Order of two Bloch levels at k = (1/2, 1/2) in a centred rectangular lattice with plane group c2mm

A particle in the infinite continuum has H = −∇² + V, with

V = 0.8 C₁ + 0.8 C₂
C₁ = cos x cos y
C₂ = cos 2x

The coordinates are the phases bᵢ·r of the conventional cell's reciprocal basis, so ∇² = ∂x² + 2∂y², with energies in units of ħ²b₁²/2m. Reciprocal vectors G = (h, j) have integer entries with h + j even, and |G|² = h² + 2j².

At Bloch vector k = (1/2, 1/2), sector A is even under (x, y) → (−x, −y). Sector B is odd under (−x, −y). Bound their lowest levels, E_A and E_B, and Δ = E_B − E_A.

Bounds are rounded outwards (lower ones down, upper ones up). Percentages, and bounds on Δ for this V, come from the printed numbers.

Term by term V ≥ −(0.8×1 + 0.8×1) = −1.6, and subdividing the cell proves V ≥ v = −0.901.

Sector A has symmetrized waves of kinetic energy 0.75, 2.75, 4.75, …, of which seven are needed.

function | kinetic energy t | mean square
f₁ = cos(x/2 + y/2) | 0.75 | 1/2
f₂ = cos(3x/2 − y/2) | 2.75 | 1/2
f₃ = cos(x/2 − 3y/2) | 4.75 | 1/2
f₄ = cos(5x/2 + y/2) | 6.75 | 1/2
f₅ = cos(3x/2 + 3y/2) | 6.75 | 1/2
f₆ = cos(5x/2 − 3y/2) | 10.75 | 1/2
f₇ = cos(7x/2 − y/2) | 12.75 | 1/2

C₁f₁ = (1/4) f₁ + (1/4) f₂ + (1/4) f₃ + (1/4) f₅
C₂f₁ = (1/2) f₂ + (1/2) f₄
Vf₁ = 0.2 f₁ + 0.6 f₂ + 0.2 f₃ + 0.4 f₄ + 0.2 f₅
C₁f₂ = (1/4) f₁ + (1/4) f₃ + (1/4) f₄ + (1/4) f₆
C₂f₂ = (1/2) f₁ + (1/2) f₇
Vf₂ = 0.6 f₁ + 0.2 f₃ + 0.2 f₄ + 0.2 f₆ + 0.4 f₇

So f₁ has energy θ = 0.75 + 0.2 = 0.95, and squared couplings (after normalization) w₂ = 0.6² = 0.36, w₃ = 0.2² = 0.04, w₄ = 0.4² = 0.16 and w₅ = 0.2² = 0.04. Orthogonal to f₁ and f₂, H ≥ t + v ≥ 4.75 − 0.901 = 3.849. So E = 0.732 is a lower bound if the Schur complement of H − E on f₁ and f₂ is nonnegative. Each other function lowers that by at most the product of its couplings over t + v − E, which leaves 1/2 × [[a, b], [b, c]], with
a = 0.218 − 0.04/3.117 − 0.2/5.117 ≥ 0.166
c = 2.018 − 0.04/3.117 − 0.04/5.117 − 0.04/9.117 − 0.16/11.117 ≥ 1.9785
|b| = |0.6 − 0.04/3.117 − 0.08/5.117| ≤ 0.5716
As a > 0 and ac ≥ b², E_A ≥ 0.732. From above, f₁ + u f₂ has energy (0.95 + 1.2 u + 2.75 u²)/(1 + u²), and u = −0.3 gives E_A ≤ 0.769.

Sector B starts at t = 0.75, 2.75, 4.75, …, of which eight are needed.

function | t | mean square
g₁ = sin(x/2 + y/2) | 0.75 | 1/2
g₂ = sin(3x/2 − y/2) | 2.75 | 1/2
g₃ = sin(x/2 − 3y/2) | 4.75 | 1/2
g₄ = sin(5x/2 + y/2) | 6.75 | 1/2
g₅ = sin(3x/2 + 3y/2) | 6.75 | 1/2
g₆ = sin(7x/2 − y/2) | 12.75 | 1/2
g₇ = sin(7x/2 + 3y/2) | 16.75 | 1/2
g₈ = sin(9x/2 + y/2) | 20.75 | 1/2

C₁g₁ = −(1/4) g₁ + (1/4) g₂ − (1/4) g₃ + (1/4) g₅
C₂g₁ = −(1/2) g₂ + (1/2) g₄
Vg₁ = −0.2 g₁ − 0.2 g₂ − 0.2 g₃ + 0.4 g₄ + 0.2 g₅
C₁g₄ = (1/4) g₂ + (1/4) g₅ + (1/4) g₆ + (1/4) g₇
C₂g₄ = (1/2) g₁ + (1/2) g₈
Vg₄ = 0.4 g₁ + 0.2 g₂ + 0.2 g₅ + 0.2 g₆ + 0.2 g₇ + 0.4 g₈

Here θ = 0.75 − 0.2 = 0.55, and w₂ = 0.2² = 0.04, w₃ = 0.2² = 0.04, w₄ = 0.4² = 0.16 and w₅ = 0.2² = 0.04. Keeping g₁ and g₄, with E = 0.473 below 2.75 − 0.901:
a = 0.077 − 0.04/1.376 − 0.04/3.376 − 0.04/5.376 ≥ 0.02864
c = 6.277 − 0.04/1.376 − 0.04/5.376 − 0.04/11.376 − 0.04/15.376 − 0.16/19.376 ≥ 6.22611
|b| = |0.4 + 0.04/1.376 − 0.04/5.376| ≤ 0.42163
As a > 0 and ac ≥ b², E_B ≥ 0.473. From above, g₁ + u g₄ has energy (0.55 + 0.8 u + 6.75 u²)/(1 + u²), and u = −0.064 gives E_B ≤ 0.5244.

So far −0.296 ≤ Δ ≤ −0.2076, which already puts B lower. Now let P project on a sector's n functions of least kinetic energy, listed above or not. Ritz's upper bound ignores the rest. Schur's lower bound keeps the couplings to them, but lowers V to −0.901 among them. Aronszajn's lowers W = V + 0.901 ≥ 0 to WP(PWP)⁻¹PW, and also bounds the second level, which Temple's inequality needs.

sector | n | Ritz (upper) | Schur | Aronszajn | Temple | (upper − best lower)/splitting | time
A | 1 | 0.95 | 0.60 | 0.67 | 0.52 | 113% | 3 ms
A | 3 | 0.764 | 0.734 | 0.736 | 0.689 | 11% | 3 ms
A | 8 | 0.739633 | 0.739575 | 0.739576 | 0.739183 | 0.023% | 3 ms
A | 18 | 0.73957951 | 0.73957947 | 0.73957947 | 0.73957910 | 1.6×10⁻⁵% | 4 ms
B | 1 | 0.550 | 0.471 | 0.479 | 0.346 | 29% | 3 ms
B | 3 | 0.525 | 0.485 | 0.488 | 0.429 | 15% | 3 ms
B | 8 | 0.491795 | 0.491715 | 0.491717 | 0.491187 | 0.031% | 3 ms
B | 18 | 0.49172031 | 0.49172026 | 0.49172026 | 0.49171978 | 2.0×10⁻⁵% | 4 ms

Hence −0.24785925 ≤ Δ ≤ −0.24785916, and B is lower. Among all the levels at this k (uncertified), E_A is band 2 and E_B is band 1.

First-order perturbation theory gives Δ = −0.4. Second order gives 0.95 − 0.36/2 − 0.04/4 − 0.2/6 ≈ 0.7267 for A, which is provably too low, by about 5.2% of |Δ|. For B it gives 0.55 − 0.04/2 − 0.04/4 − 0.2/6 ≈ 0.4867, which is provably too low, by about 2.0% of |Δ|.

With λV in place of V, the two unrounded second-order sums predict Δ ≈ −0.4 λ + 0.16 λ².

λ | predicted | certified Δ
−1 | 0.560 | [0.537, 0.538]
0.25 | −0.0900 | [−0.0900, −0.0899]
0.5 | −0.160 | [−0.161, −0.160]
1 | −0.240 | [−0.248, −0.247]
2 | −0.160 | [−0.291, −0.290]
4 | 0.960 | [−0.224, −0.223]